A spin glass with local fields on the square lattice, repeating every 30 sites

The infinite square lattice consists of the integer points (x, y), with metric R² = x² + y². Spins σ = ±1 have H = −Σ J σσ′ − Σ η σ, with bonds on the pairs at R² = 1. The couplings have periods (6,0) and (0,5). Counting x from 0 along each row, the rows y = 0 to 4 of a cell are abcdef, ghijkl, mnopqr, stuvwx, yzABCD. Two letters name a bond, which may cross into the next cell. Unless listed, J = 1 and η = 0.

Sample 1: J = −1 on ag, bz, gh, gl, ou, uv, xD, AB; η = −1 on t, x; η = 1 on D; η = −2 on r, v, y.
Sample 2: J = −1 on dB, ms, st, tu, vw; η = −1 on B; η = 1 on e, i, k, v; η = −2 on r; η = 2 on c, p.
Sample 3: J = −1 on fl, jk, ms, nt, tz, yD; η = −1 on q, r; η = 1 on a, h, s, x; η = −2 on m; η = 2 on f, v, w, B.
Sample 4: J = −1 on ay, bh, ef, hn, nt, pq, rx, st, sy, vB, BC; η = −1 on n; η = 1 on f, i, k, o; η = −2 on r, t, w; η = 2 on d, j, y.

Bound each sample's ground-state energy per cell, E₀, over all configurations of the infinite lattice.

Per cell, E = −S + 2W, where S is the sum of the strengths |J| and |η|, and W is that sum over the broken (positive) terms. A loop with a negative product of J, or a path [a…b] with a negative product of J and its two end fields, must break one of these terms. If such loops and paths are weighted so that those through each term add to at most its strength, their total weight is at most W. Those tried here repeat no letter, paths have at most 6 terms, and loops must close in the infinite lattice.

Sample 1 has S = 69. Its shortest candidate has 3 terms ([yD]), and the best weights give W ≥ 1. Breaking yD in every cell would pay for it, but gives abzy no break. Allowing up to 4, 5, 6 terms (11, 20, 69 candidates) gives 6, 6, 7.
The certificate puts weight 1 on [yD], abzy, cdBA, glrm, wxDC, [tuv], nouAzt. So E₀ ≥ −69 + 2·7 = −55.
Setting σ = +1 only on g breaks bz, gm, ou, uv, xD, AB, D (a single letter is a field), so W = 7 and E₀ = −55. The shortest loops and paths proved 14% of W.

Sample 2 has S = 71. Its shortest candidate has 3 terms ([vB]), and the best weights give W ≥ 1. Breaking vB in every cell would pay for it, but gives cdBA no break. Allowing up to 4, 5 terms (15, 27 candidates) gives 15/2, 8.
The certificate puts weight 1 on [vB], cdBA, mrxs, nout, pqwv, stzy, [kqr], [eflr]. So E₀ ≥ −71 + 2·8 = −55.
Setting σ = +1 on the whole cell breaks dB, ms, st, tu, vw, r, B, so W = 8 and E₀ = −55. The shortest loops and paths proved 13% of W.

Sample 3 has S = 76. Its shortest candidates have 3 terms ([qw], [rx]), and the best weights give W ≥ 2. Breaking qw, rx in every cell would pay for these, but gives aflg no break. Allowing up to 4, 5, 6 terms (23, 58, 170 candidates) gives 9, 9, 10.
The certificate puts weight 1 on [qw], afDy, eflk, jkqp, mrxs, stzy, [hgm], [aglr], hioutn, [mnopv]. So E₀ ≥ −76 + 2·10 = −56.
Setting σ = +1 on the whole cell breaks fl, jk, ms, nt, tz, yD, m, q, r, so W = 10 and E₀ = −56. The shortest loops and paths proved 20% of W.

Sample 4 has S = 77. Its shortest candidates have 3 terms ([no], [nt]), and the best weights give W ≥ 1. Breaking n in every cell would pay for these, but gives abhg no break. Allowing up to 4, 5 terms (30, 57 candidates) gives 13, 14.
The certificate puts weight 1 on abzy, bcih, deCB, eflk, ghnm, mrxs, pqwv, uvBA, [ion], [kqr], [out], [tsy], [fDCw], [wxDy]. So E₀ ≥ −77 + 2·14 = −49.
Setting σ = −1 only on a, b, f, g, l, m, n, q, r, s, v, w, x, C, D breaks bc, bz, eC, gh, kl, kq, no, pv, rx, uv, yD, f, t, so W = 14 and E₀ = −49. The shortest loops and paths proved 7.1% of W. A ground state can break terms with spare strength only at zero density, and here these are af, ag, cd, cA, dj, gl, ij, jk, jp, lr, nt, op, tz, zA, d, j, r.

All this took 2 s.